The magnetization curve of the spin-(1, ½) Heisenberg two-leg ladder

Each cell n ∈ ℤ has spins aₙ and bₙ of lengths 1 and ½ (ħ = 1), and

H = H₀ − h Sᶻ_total, with H₀ = Σₙ [aₙ·aₙ₊₁ + bₙ·bₙ₊₁ + 1.5 aₙ·bₙ].

Bound M, the ground state's Sᶻ per cell, for h ≥ 0.

Bounds on energies, M and h are rounded outwards (lower ones down, upper ones up). Widths come from the printed bounds.

Let e(h) be the ground-state energy per cell. At h = 3, the translates of

K = 0.5 a₁·a₂ + 0.5 a₂·a₃ + 0.5 b₁·b₂ + 0.5 b₂·b₃ + 0.3 a₁·b₁ + 0.9 a₂·b₂ + 0.3 a₃·b₃ − 0.7 aᶻ₁ − 1.6 aᶻ₂ − 0.7 aᶻ₃ − 0.6 bᶻ₁ − 1.8 bᶻ₂ − 0.6 bᶻ₃

add up to H. The lowest sectors of K begin at −3.425 for total Sᶻ = ½ (48 states), −3.718 for 3/2 (35), −3.707 for 5/2 (18) and −3.367 for 7/2 (6). So e(3) ≥ −3.718.

Below, L ≤ e comes in the same way from clusters of up to nine spins, with optimized weights. These are separate certificates, which are not printed, and L(3) = −3.651 improves on the bound from K. A matrix-product state with ⟨H₀⟩ ≤ ε and magnetization m (both rounded safely) gives e ≤ U = ε − hm, rounded up. Reversing all spins shows that M ≥ 0 for h > 0. A ground state at h is a trial state at h′, so (h′ − h)M ≤ U(h) − L(h′), and the best h′ on each side gives the last column. A cluster certificate proves M = 1.5 for h > 5.357.

h | ε | m | U | L | proved M
0 | −2.7061 | 0 | −2.7061 | −2.766 | within ±0.14
0.5 | −2.6903 | 0.0565 | −2.7185 | −2.784 | 0 to 0.23
1 | −2.6147 | 0.1553 | −2.77 | −2.842 | 0.004 to 0.35
1.5 | −2.4602 | 0.2784 | −2.8778 | −2.945 | 0.09 to 0.47
2 | −2.2277 | 0.4111 | −3.0499 | −3.115 | 0.20 to 0.59
2.5 | −1.9248 | 0.5458 | −3.2893 | −3.343 | 0.34 to 0.73
3 | −1.541 | 0.6853 | −3.5969 | −3.651 | 0.50 to 0.86
3.5 | −1.0763 | 0.8282 | −3.975 | −4.022 | 0.64 to 0.98
4 | −0.5263 | 0.9749 | −4.4259 | −4.461 | 0.80 to 1.12
4.5 | 0.106 | 1.1236 | −4.9502 | −4.985 | 0.97 to 1.25
5 | 0.8525 | 1.2806 | −5.5505 | −5.57501 | 1.13 to 1.40
5.5 | 2 | 1.5 | −6.25 | −6.25 | 1.5

The trial magnetization rises at every step of this grid until it saturates.

At h = 2.5, the rows 2 and 3 give (−3.115 + 3.2893)/0.5 ≤ M ≤ (−3.2893 + 3.651)/0.5. That interval depends on the cluster (a run of sites in the order a₁, b₁, a₂, …) as follows. The row a₁…b₃ beats the −3.718 of K on the same cluster, because K has simple weights in place of the optimal ones.

best of up to three clusters of each length, by the sum of both L | L(2) | L(3) | M(2.5) | width, as a part of saturation | time
a₁…b₂ | −3.46 | −3.96 | 0 to 1.35 | 90% | 0.04 s
a₁…a₃ | −3.291 | −3.775 | 0 to 0.98 | 65% | 0.07 s
a₁…b₃ | −3.195 | −3.707 | 0.18 to 0.84 | 44% | 0.1 s
a₁…a₄ | −3.161 | −3.689 | 0.25 to 0.80 | 37% | 0.8 s
a₁…b₄ | −3.127 | −3.663 | 0.32 to 0.75 | 29% | 1 s
first table (up to 9 spins) | −3.115 | −3.651 | 0.34 to 0.73 | 26% | 5 s

The rounded table can't prove an exactly flat plateau, but it limits how wide one can be. A state of magnetization M has ⟨H₀⟩ ≥ L + hM for every row of the first table. To be a ground state it must lie at or below every trial energy, which is possible only between the fields listed here for chosen values of M.

M | ⟨H₀⟩ ≥ | lowest h | highest h
0 | −2.766 | 0 | (−2.6147 + 2.766)/0.1553 ≤ 0.98
1/2 | −2.093 | (−2.093 + 2.4602)/(0.5 − 0.2784) ≥ 1.65 | (−1.541 + 2.093)/(0.6853 − 0.5) ≤ 2.98
1 | −0.461 | (−0.461 + 1.0763)/(1 − 0.8282) ≥ 3.58 | (0.106 + 0.461)/(1.1236 − 1) ≤ 4.59